Density-matrix bounds for NF₂⁺ as F1–N–F2 bends, (8e, 7o)

The model geometry is C2v, with these bond lengths in Å: each N–F 1.23. Angle: F1–N–F2 108°. From there the angle F1–N–F2 is set to θ = 90°, 105°, 120°, 135°, 150°, 165° and 180°. At each point H is the Coulomb Hamiltonian of 8 electrons in the 7 natural orbitals of a ¹A₁ CASSCF/cc-pVDZ solution, with 8 inner orbitals (5 a₁, 3 b₂) kept full. This finite model is defined by its integrals in double precision, and its lower bounds say nothing about the continuum.

Orbitals at 105° (C2v labels; main atomic weights):
1 (b₁): π(N–F); F 2p 69%, N 2p 30%
2 (a₁): σ(N–F); F 2p 57%, N 2p 41%
3 (a₂): nonbonding π; F 2p 100%
4 (b₂): σ(N–F); F 2p 68%, N 2p 30%
5 (b₁): π*(N–F); N 2p 66%, F 2p 28%
6 (a₁): σ*(N–F); F 2p 33%, N 2p 33%
7 (b₂): σ*(N–F); N 2p 55%, F 2p 28%

E(θ) is H's lowest singlet eigenvalue, in millihartree (mEh) from −252.731 hartree. The correlation energy will mean its depth below the restricted Hartree–Fock solution of H that is reached from Φ, the closed-shell determinant of these orbitals with most weight in that state. How do the lower bounds hold up along this path, and do MP2 or coupled cluster fall below them?

Energy bounds are rounded outwards (lower ones down, upper ones up), and MP2, CCSD and CCSD(T) energies towards E. The bounds' gaps, and the percentages that follow, come from the printed numbers.

⟨H⟩ is linear in the one- and two-electron density matrices (the moments), so its minimum under conditions that every state obeys is a lower bound, here certified in interval arithmetic. The minimizing moments are called the optimum. With annihilators a, occupations n = a†a and their total N, ⟨B†B⟩ ≥ 0 for any linear combination B of monomials aa (D), a†a† (Q) or a†a (G). For aaa (T1) or a†aa (T2), the three-electron terms cancel in ⟨B†B + BB†⟩ ≥ 0. The moments are spin-invariant, and obey the sum rules ⟨X(N − 8)⟩ = ⟨XS_z⟩ = 0 for X = 1 or a†a.

Full CI gives the trial state Ψ (¹A₁), which is numerically exact, so the gaps below are the lower bounds' own slack.
θ | natural occupations | weight of Φ | correlation energy | E ≤
90° | 1.97 1.97 1.96 1.96 0.07 0.04 0.04 | 0.93 | 147 | −110.774
105° | 1.97 1.97 1.96 1.96 0.06 0.04 0.03 | 0.93 | 145 | −150.306
120° | 1.97 1.96 1.96 1.96 0.06 0.05 0.03 | 0.93 | 145 | −138.707
135° | 1.97 1.96 1.96 1.96 0.06 0.05 0.03 | 0.93 | 148 | −97.580
150° | 1.97 1.96 1.96 1.95 0.06 0.06 0.03 | 0.92 | 151 | −35.542
165° | 1.97 1.97 1.95 1.95 0.07 0.06 0.03 | 0.92 | 151 | 39.670
180° | 1.97 1.97 1.97 1.95 0.06 0.06 0.02 | 0.93 | 136 | 92.255

Lower bounds, with each gap as a share of the correlation energy:
θ | DQ | DQG | DQG+T1 | DQG+T1+T2
90° | −578 (318%) | −119.62 (6.0%) | −114.69 (2.7%) | −111.791 (0.69%)
105° | −598 (309%) | −159.03 (6.0%) | −154.18 (2.7%) | −151.292 (0.68%)
120° | −579 (304%) | −147.72 (6.2%) | −142.81 (2.8%) | −139.727 (0.70%)
135° | −543 (301%) | −107.49 (6.7%) | −102.23 (3.1%) | −98.701 (0.76%)
150° | −496 (305%) | −47.08 (7.6%) | −41.12 (3.7%) | −36.825 (0.85%)
165° | −445 (321%) | 25.81 (9.2%) | 32.91 (4.5%) | 38.204 (0.97%)
180° | −402 (363%) | 77.35 (11%) | 85.37 (5.1%) | 90.943 (0.96%)
mean seconds | 0.03 | 0.07 | 0.1 | 0.6

Next is the DQG optimum, uncertified. An eigenvalue is the least value of a condition's mean square over B with coefficients of norm 1 (– if above −10⁻⁵).
θ | DQG gap | largest difference from Ψ's occupations | T1 eigenvalue | T2 eigenvalue | gap closed by T1
90° | 8.846 | 0.0073 | −0.0089 | −0.011 | 56%
105° | 8.724 | 0.0075 | −0.0087 | −0.010 | 56%
120° | 9.013 | 0.0080 | −0.0062 | −0.0075 | 54%
135° | 9.91 | 0.0095 | −0.0047 | −0.0070 | 53%
150° | 11.538 | 0.014 | −0.0050 | −0.0075 | 52%
165° | 13.86 | 0.019 | −0.0059 | −0.010 | 51%
180° | 14.905 | 0.014 | −0.0065 | −0.0099 | 54%

At 105°, Ψ has the leading weights |2222000⟩ 0.933, |2211110⟩ 0.0090, |2202200⟩ 0.0090 (digits are occupations of that point's natural orbitals, in order). The DQG optimum violates T1, for example on orbitals 2, 4 [σ(N–F)] and 6, 7 [σ*(N–F)]. Take B₁ = a₇↑a₂↓a₂↑ and B₂ = a₆↑a₄↑a₂↓ (braces are anticommutators).
rounded mean of | Ψ | DQG
{B₁†, B₁} = n₂↑n₂↓n₇↑ + (1−n₂↑)(1−n₂↓)(1−n₇↑) = 1 − n₂↑ − n₂↓ − n₇↑ + n₂↑n₂↓ + n₂↑n₇↑ + n₂↓n₇↑ | 0.0123 | 0.0199
{B₂†, B₂} = n₂↓n₄↑n₆↑ + (1−n₂↓)(1−n₄↑)(1−n₆↑) | 0.0093 | −0.0001
{B₁†, B₂} = −[n₂↓ + (1−n₂↓)]a†₂↑a†₇↑a₆↑a₄↑ = −a†₂↑a†₇↑a₆↑a₄↑ | −0.0102 | −0.0089
The last column's −0.0001 for B₂ is already impossible, and the cross term makes it worse. For B = B₁ + 2B₂, ⟨B†B + BB†⟩ = 0.0199 − 4×0.0001 − 4×0.0089 = −0.0161, against 0.0087 in Ψ. Alone, this 2×2 block gives E ≥ −158.62, closing 4.7% of the gap.

That optimum also violates T2, for example on orbitals 2, 4 [σ(N–F)] and 6, 7 [σ*(N–F)]. Take B₁ = a†₂↓a₆↑a₄↑ and B₂ = a†₂↓a₇↑a₂↑.
rounded mean of | Ψ | DQG
{B₁†, B₁} = (1−n₂↓)n₄↑n₆↑ + n₂↓(1−n₄↑)(1−n₆↑) = n₂↓ − n₂↓n₄↑ − n₂↓n₆↑ + n₄↑n₆↑ | 0.0122 | 0.0170
{B₂†, B₂} = n₂↑(1−n₂↓)n₇↑ + (1−n₂↑)n₂↓(1−n₇↑) | 0.0092 | 0.0009
{B₁†, B₂} = [(1−n₂↓) + n₂↓]a†₄↑a†₆↑a₇↑a₂↑ = a†₄↑a†₆↑a₇↑a₂↑ | 0.0102 | 0.0089
In the last column the cross term's size exceeds the Cauchy–Schwarz limit √(0.0170×0.0009) = 0.0039. For B = B₁ − 2B₂, ⟨B†B + BB†⟩ = 0.0170 + 4×0.0009 − 4×0.0089 = −0.0150, against 0.0082 in Ψ. Alone, this 2×2 block gives E ≥ −158.81, closing 2.5% of the gap.

At 180°, where the DQG gap is largest in mEh, Ψ has the leading weights |2222000⟩ 0.932, |2211110⟩ 0.016, |1122110⟩ 0.0084. The DQG optimum violates T1, for example on orbitals 4 [σ(N–F)] and 6, 7 [σ*(N–F)]. For B = a₇↑a₆↑a₄↑, {B†, B} = n₄↑n₆↑n₇↑ + (1−n₄↑)(1−n₆↑)(1−n₇↑) = 1 − n₄↑ − n₆↑ − n₇↑ + n₄↑n₆↑ + n₄↑n₇↑ + n₆↑n₇↑ has the rounded mean 0.000 in Ψ, but −0.004 in that optimum. Alone, this inequality gives E ≥ 78.26, closing 6.1% of the gap.

That optimum also violates T2, for example on orbitals 2, 4 [σ(N–F)] and 6, 7 [σ*(N–F)]. Take B₁ = a†₆↓a₇↑a₄↑ and B₂ = a†₇↓a₇↑a₂↑.
rounded mean of | Ψ | DQG
{B₁†, B₁} = n₄↑(1−n₆↓)n₇↑ + (1−n₄↑)n₆↓(1−n₇↑) = n₆↓ − n₄↑n₆↓ + n₄↑n₇↑ − n₆↓n₇↑ | 0.0089 | 0.0075
{B₂†, B₂} = n₂↑n₇↑(1−n₇↓) + (1−n₂↑)(1−n₇↑)n₇↓ | 0.0091 | 0.0070
{B₁†, B₂} = −[n₇↑ + (1−n₇↑)]a†₄↑a†₇↓a₆↓a₂↑ = −a†₄↑a†₇↓a₆↓a₂↑ | 0.0056 | 0.0088
In the last column the cross term's size exceeds the Cauchy–Schwarz limit √(0.0075×0.0070) = 0.0072. For B = B₁ − B₂, ⟨B†B + BB†⟩ = 0.0075 + 0.0070 − 2×0.0088 = −0.0031, against 0.0068 in Ψ. Alone, this 2×2 block gives E ≥ 77.39, closing 0.3% of the gap.

MP2, CCSD (iterated from the CISD amplitudes) and CCSD(T) are floating-point values for the same H, on the restricted Hartree–Fock solution that Φ relaxes to.
θ | HOMO–LUMO gap (hartree) | MP2 | CCSD | CCSD(T)
90° | 0.83 | −87.3 | −104.8 | −109.68
105° | 0.84 | −126.5 | −144.5 | −149.27
120° | 0.85 | −114.0 | −132.9 | −137.67
135° | 0.85 | −71.2 | −91.6 | −96.48
150° | 0.86 | −6.7 | −29.3 | −34.32
165° | 0.87 | 71.4 | 45.8 | 40.98
180° | 0.89 | 121.1 | 97.0 | 93.24
All the values shown lie above the upper bounds, and so above E.

One point's lower bound and another's upper bound enclose E(180°) − E(105°), which the trial energies put at 242.561.
conditions | at least | at most | width over that
DQG | 77.35 − (−150.306) = 227.656 | 92.255 − (−159.03) = 251.285 | 9.7%
DQG+T1 | 85.37 − (−150.306) = 235.676 | 92.255 − (−154.18) = 246.435 | 4.4%
DQG+T1+T2 | 90.943 − (−150.306) = 241.249 | 92.255 − (−151.292) = 243.547 | 0.95%
DQG proves that 105° is the lowest of these points in this orbital space, whereas DQ cannot rule out 90°, 120°, 135°, 150°, 165° or 180°.